Bounds on ground-state correlations in the attractive Hubbard model on the diamond chain with flux π at n = 1

Spin-½ electrons move on an infinite one-dimensional lattice with sites A, B and C in each cell. Each cell's bonds, with the far end's cell offset in brackets, are A–B, A–C, B–A(1), with t = 1; C–A(1), with t = −1. Coordination numbers are 4 for A, and 2 for B and C.

  H = −Σ_bonds t T_ij + Σ_sites (U/2) q_i²,

with T_ij = Σ_σ (c†_iσ c_jσ + h.c.) and q_i = n_i − 1. Here U = −8. There is n = 1 electron per site, and e is the ground-state energy per site. What can be proved about ⟨q(B0)²⟩ and ⟨S(A0)·S(B0)⟩, with S_i the spin at i, and about other local means, in any ground state averaged over the translations and point symmetries of H? Sites are named by position, so B1 is site B of cell 1.

Bounds and proved ranges are rounded outwards (lower ends down, upper ends up). Percentages and ratios come from the printed numbers.

Averaging also over spin rotations and the particle–hole symmetry changes none of the means bounded here. The state's expectation values (moments) have the given density, and obey four more kinds of constraint. Minimizing and maximizing a mean over all symmetric moments that do so is a semidefinite program, whose dual certifies the range. Symmetries may change signs of c, so within a type a hopping on a bond of opposite t counts with a minus sign.

Positivity: ⟨O†O⟩ ≥ 0 for every O on one bond, and for all linear combinations of the following. Operators are taken from windows: those of radius 0 to 5, counted in bonds, around the site B0 hold 1, 3, 8, 10, 14 and 16 sites. The largest supplies c_i; b_i. That of radius 2 supplies S_i; {n_i, n_i²}; c_i c_i; c†_i c_j; c_i c_j; q_i c_j; S_i c_j; c†_i c_j c_j; S_i S_j; S_i c_l; q_i c_l. Here a pair i, j is a bond; l is two bonds from i; b_iσ = (2n_i,−σ − 1)c_iσ. Adjoints and all spin components are included. Positivity is also imposed for all O on the sites A0 B0 C0 A1. These involve 669 moments and give e ≥ −4.4317.

Energy: a ground state lies below every trial state. Uncorrelated sites, filled at random so as to minimize just the on-site terms, have energy −4. A BCS state (on-site pair amplitudes up to 0.47) gives e ≤ −4.3277. Matrix-product states of bond dimension 16, 40 and 100 give e ≤ −4.3835, −4.3964 and −4.3982. So the moments' energy is held below −4.3982.

Stationarity: ⟨[H, O]⟩ = 0 for every number-conserving O. A search among O of low degree gave 18 independent equations with no new moments, raising the bound to −4.4298. Examples follow. We write P_ij = c†_i↑ c†_i↓ c_j↓ c_j↑ + h.c., X_ij = Σ_σ (c†_iσ c_jσ + h.c.)(n_i,−σ − ½), Y_ij = Σ_σ (c†_iσ c_jσ + h.c.)(n_i,−σ − n_j,−σ)², S_ij = ½ c†_i σ c_j + h.c. (σ being the Pauli matrices) and R_kij = c†_k↑ c†_k↓ (c_i↓ c_j↑ + c_j↓ c_i↑) + h.c.
O = Σ_σ (n_i,−σ − ½) c†_iσ c_jσ − h.c., with i = B1, j = A1, gives after merging equivalent terms
  −1 + 2⟨q(B1)²⟩ − ⟨q(A1) q(B1)⟩ + 4⟨S(A1)·S(B1)⟩ + 2⟨P(A1,B1)⟩ − 4⟨Y(A1,B1)⟩ + ⟨X(B0,B1)⟩ − ⟨X(C0,B1)⟩ − 0.5⟨q(B1) T(A1,A2)⟩ + 2⟨S(B1)·S(A1,A2)⟩ + ⟨R(B1,A1,A2)⟩ = 0.
From the best trial state's unrounded means these terms are about −1.0000, 1.8558, 0.3289, −0.0939, 0.8806, −2.0271, −0.0325, −0.0325, 0.0756, −0.0980 and 0.1434, with sum 0.0003. Without stationarity, the moments found at the lowest and highest ⟨q(B0)²⟩ make it −0.59 and 0.78.
O = Σ_σ (n_i,−σ − ½) c†_iσ c_jσ − h.c., with i = A1, j = B1, gives after merging equivalent terms
  −1 + 2⟨q(A1)²⟩ − ⟨q(A1) q(B1)⟩ + 4⟨S(A1)·S(B1)⟩ + 2⟨P(A1,B1)⟩ − 4⟨Y(A1,B1)⟩ − 0.5⟨q(A1) T(B1,C1)⟩ + 2⟨S(A1)·S(B1,C1)⟩ + ⟨R(A1,B1,C1)⟩ − 0.5⟨q(A1) T(B0,B1)⟩ + 2⟨S(A1)·S(B0,B1)⟩ + ⟨R(A1,B0,B1)⟩ + 0.5⟨q(A1) T(C0,B1)⟩ − 2⟨S(A1)·S(C0,B1)⟩ − ⟨R(A1,C0,B1)⟩ = 0.
Without stationarity, the moments found at the lowest and highest ⟨q(B0)²⟩ make it −0.27 and 0.75.

Stability: the state is a ground state of H − μN for some chemical potential μ, so ⟨O†[H − μN, O]⟩ ≥ 0. This is imposed for linear combinations of one-site operators from the window of radius 2. Particle–hole symmetry allows μ = 0, so they may add or remove particles. For Hermitian O it is the sum rule ⟨[O, [H, O]]⟩ ≥ 0:
  O = q(B0) gives 2⟨T(A0,B0)⟩ ≥ 0.

The table has the proved ranges as constraints are added, and then as some are weakened again.
constraints | ⟨q(B0)²⟩ | ⟨S(A0)·S(B0)⟩ | seconds
single bonds and energy | 0.4380 to 0.9937 | −0.4215 to 0.0004 | <0.1
positivity and energy | 0.8776 to 0.9605 | −0.0392 to −0.0132 | 5
+ stationarity | 0.9004 to 0.9380 | −0.0304 to −0.0215 | 5
+ stability | 0.9004 to 0.9380 | −0.0304 to −0.0215 | 6
all four, with the mean-field ceiling −4.3277 | 0.8718 to 0.9539 | −0.0357 to −0.0159 | 5
no energy ceiling | 0.8512 to 1.0000 | −0.0385 to 0.0001 | 5
no energy ceiling and no stability | 0.0000 to 1.0000 | −0.3263 to 0.2500 | 5
For ⟨q(B0)²⟩, stationarity narrows the range by 55%. With no ceiling it is 4.0 times as wide, and there stability cuts 85% of the range. For ⟨S(A0)·S(B0)⟩, stationarity narrows the range by 66%. With no ceiling it is 4.3 times as wide, and there stability cuts 93% of the range.

With all constraints, the proved ranges are these, beside uncertified values.
mean | bonds apart | proved range | best trial state | mean field
⟨q(B0)²⟩ | 0 | 0.9004 to 0.9380 | 0.9279 | 0.9398
⟨q(A0)²⟩ | 0 | 0.817 to 0.884 | 0.869 | 0.883
⟨T(A0,B0)⟩ | 1 | 0.539 to 0.677 | 0.574 | 0.483
⟨S(A0)·S(B0)⟩ | 1 | −0.0304 to −0.0215 | −0.0235 | −0.0219
⟨S(A0)·S(A1)⟩ | 2 | −0.029 to 0.013 | −0.002 | 0.000
⟨S(B0)·S(C0)⟩ | 2 | −0.013 to 0.003 | −0.002 | 0.000
⟨S(B0)·S(C1)⟩ | 2 | −0.016 to 0.011 | −0.001 | −0.0004
⟨q(A0) q(B0)⟩ | 1 | −0.734 to −0.137 | −0.329 | −0.029
⟨q(A0) q(A1)⟩ | 2 | −0.291 to 0.671 | 0.103 | 0.0005
⟨q(B0) q(C0)⟩ | 2 | −0.510 to 0.786 | 0.101 | 0.0001
⟨q(B0) q(C1)⟩ | 2 | −0.547 to 0.799 | 0.068 | 0.001
⟨P(A0,B0)⟩ | 1 | 0.168 to 0.522 | 0.440 | 0.440

The sign of the spin correlation is antiferromagnetic for ⟨S(A0)·S(B0)⟩, and left open for ⟨S(A0)·S(A1)⟩, ⟨S(B0)·S(C0)⟩ and ⟨S(B0)·S(C1)⟩. The ranges prove, for instance, ⟨q(B0)²⟩ > ⟨q(A0)²⟩. They exclude the mean-field value of ⟨q(B0)²⟩, ⟨T(A0,B0)⟩ and ⟨q(A0) q(B0)⟩. The energy itself is known to 7.9% of the 0.3982 gained over the uncorrelated sites: −4.4298 ≤ e ≤ −4.3982.